Charge transfer with three strictly correlated electrons on 7 sites of a square lattice

A finite lattice model has three electrons, at most one per site. The sites are A (1,0), B (0,1), C (1,1), D (2,1), E (3,1), F (1,2), G (2,2):

    A
  B C D E
    F G

The softened Coulomb pair energy 200/√(r² + 1) is rounded to w = 141, 115, 89, 82, 63 at squared distances r² = 1, 2, 4, 5, 9. For 0 ≤ x ≤ 0.8 the mean occupations are ρ = A 0.8 − x, B 1 − x, C 0.5, D 0.25, E 0.05 + x, F 0.3, G 0.1 + x. A plan is a mixture of configurations (lists of occupied sites) with these means, and V(x) is the least mean repulsion of any plan.

The pair energies are
    B   C   D   E   F   G
A 115 141 115  82  89  82
B     141  89  63 115  82
C         141  89 141 115
D             141 115 141
E                  82 115
F                     141

Lower bounds. For a potential u on the sites, let c be the least of repulsion minus summed u over the 35 configurations. Averaging over a plan gives V(x) ≥ c + Σ u_i ρ_i(x), a line of slope u_E + u_G − u_A − u_B. Each u below is optimal at the stated x, and a configuration that attains c is in brackets.
1. At x = 0, u = (104, 104, 156, 78, 0, 78, 38) has c = 397 − 364 = 33 (ABC) and Σuρ = 311.9 − 170x, so V ≥ 344.9 − 170x.
2. At x = 0.8, u = (0, 0, 59, 85, 33, 78, 85) has c = 253 − 111 = 142 (AEF) and Σuρ = 84.3 + 118x, so V ≥ 226.3 + 118x.
3. Lines 1 and 2 cross at x ≈ 0.41, where u = (33, 33, 92, 66, 0, 52, 45) has c = 279 − 111 = 168 (ABG) and Σuρ = 142 − 21x, so V ≥ 310 − 21x.
4. Lines 1 and 3 cross at x ≈ 0.23, where u = (71, 71, 130, 78, 0, 78, 45) has c = 279 − 187 = 92 (ABG) and Σuρ = 240.2 − 97x, so V ≥ 332.2 − 97x.
5. Lines 2 and 3 cross at x ≈ 0.60, where u = (19, 19, 78, 52, 0, 52, 59) has c = 279 − 97 = 182 (ABG) and Σuρ = 107.7 + 21x, so V ≥ 289.7 + 21x.
6. Lines 1 and 4 cross at x ≈ 0.17, where u = (78, 78, 130, 78, 0, 78, 38) has c = 319 − 234 = 85 (ABD) and Σuρ = 252.1 − 118x, so V ≥ 337.1 − 118x.
7. Lines 3 and 4 cross at x ≈ 0.29, where u = (59, 59, 118, 66, 0, 78, 45) has c = 279 − 163 = 116 (ABG) and Σuρ = 209.6 − 73x, so V ≥ 325.6 − 73x.
8. Lines 3 and 5 cross at x ≈ 0.48, where u = (19, 19, 78, 52, 0, 38, 45) has c = 279 − 83 = 196 (ABG) and Σuρ = 102.1 + 7x, so V ≥ 298.1 + 7x.
9. Lines 2 and 5 cross at x ≈ 0.65, where u = (0, 0, 59, 78, 26, 78, 85) has c = 253 − 104 = 149 (AEF) and Σuρ = 82.2 + 111x, so V ≥ 231.2 + 111x.

Upper bounds. At both ends, and wherever the highest line changes, a plan attains it:
x = 0: 0.3 ABC + 0.3 ABF + 0.15 BCD + 0.1 ABD + 0.1 ABG + 0.05 BCE costs 0.3·397 + 0.3·319 + 0.15·371 + 0.1·319 + 0.1·279 + 0.05·293 = 344.9.
Lines 1 and 6, x = 7.8/52 = 0.15: 0.25 ABG + 0.2 BCE + 0.15 ABF + 0.15 ACF + 0.15 BCD + 0.1 ABD costs 0.25·279 + 0.2·293 + 0.15·319 + 0.15·371 + 0.15·371 + 0.1·319 = 319.4.
Lines 6 and 4, x = 4.9/21 = 7/30: 1/3 ABG + 17/60 BCE + 2/15 ACF + 0.1 ADF + 1/12 BCD + 1/15 BDF costs (1/3)·279 + (17/60)·293 + (2/15)·371 + 0.1·319 + (1/12)·371 + (1/15)·319 = 9287/30.
Lines 4 and 7, x = 6.6/24 = 0.275: 0.325 BCE + 0.25 ABG + 0.225 ADF + 0.125 BCG + 0.05 ACF + 0.025 BDF costs 0.325·293 + 0.25·279 + 0.225·319 + 0.125·338 + 0.05·371 + 0.025·319 = 305.525.
Lines 7 and 3, x = 15.6/52 = 0.3: 0.3 BCE + 0.25 ABG + 0.25 ADF + 0.15 BCG + 0.05 CEF costs 0.3·293 + 0.25·279 + 0.25·319 + 0.15·338 + 0.05·312 = 303.7.
Lines 3 and 8, x = 11.9/28 = 0.425: 0.25 BDG + 0.2 CEF + 0.175 BCE + 0.15 ABG + 0.125 ACG + 0.1 AEF costs 0.25·312 + 0.2·312 + 0.175·293 + 0.15·279 + 0.125·338 + 0.1·253 = 301.075.
Lines 8 and 5, x = 8.4/14 = 0.6: 0.3 CEG + 0.25 BDG + 0.2 CEF + 0.1 ABG + 0.1 AEF + 0.05 BEG costs 0.3·319 + 0.25·312 + 0.2·312 + 0.1·279 + 0.1·253 + 0.05·260 = 302.3.
Lines 5 and 9, x = 58.5/90 = 0.65: 0.35 CEG + 0.25 BDG + 0.15 CEF + 0.1 AEF + 0.1 BEG + 0.05 AFG costs 0.35·319 + 0.25·312 + 0.15·312 + 0.1·253 + 0.1·260 + 0.05·312 = 303.35.
Lines 9 and 2, x = 4.9/7 = 0.7: 0.4 CEG + 0.25 BDG + 0.1 AEF + 0.1 CEF + 0.1 EFG + 0.05 BEG costs 0.4·319 + 0.25·312 + 0.1·253 + 0.1·312 + 0.1·338 + 0.05·260 = 308.9.
x = 0.8: 0.5 CEG + 0.2 EFG + 0.15 BDG + 0.1 DEF + 0.05 BEG costs 0.5·319 + 0.2·338 + 0.15·312 + 0.1·338 + 0.05·260 = 320.7.
Mixing neighbouring plans attains it in between, so V is exact throughout. Its greatest sag below its end-to-end chord is 32.13, and relative to that the largest gap was 82% with 2 lines, 16% with 3 or 4, 5.1% with 5 to 7 and 1.0% with 8.

At a kink two potentials are optimal, so their difference stops a combination of counts n from fluctuating:
x | slope | in every optimal plan
0.15 | −170 → −118 | n(ABC) = 2
7/30 | −118 → −97 | n(G) − n(AB) = −1
0.275 | −97 → −73 | n(EFG) = 1
0.3 | −73 → −21 | n(DEG) = 1
0.425 | −21 → 7 | n(EG) = 1
0.6 | 7 → 21 | n(FG) = 1
0.65 | 21 → 111 | n(ABC) = 1
0.7 | 111 → 118 | n(DE) = 1
For any bias b between 21 and 111, V(x) − bx is least at x = 0.65.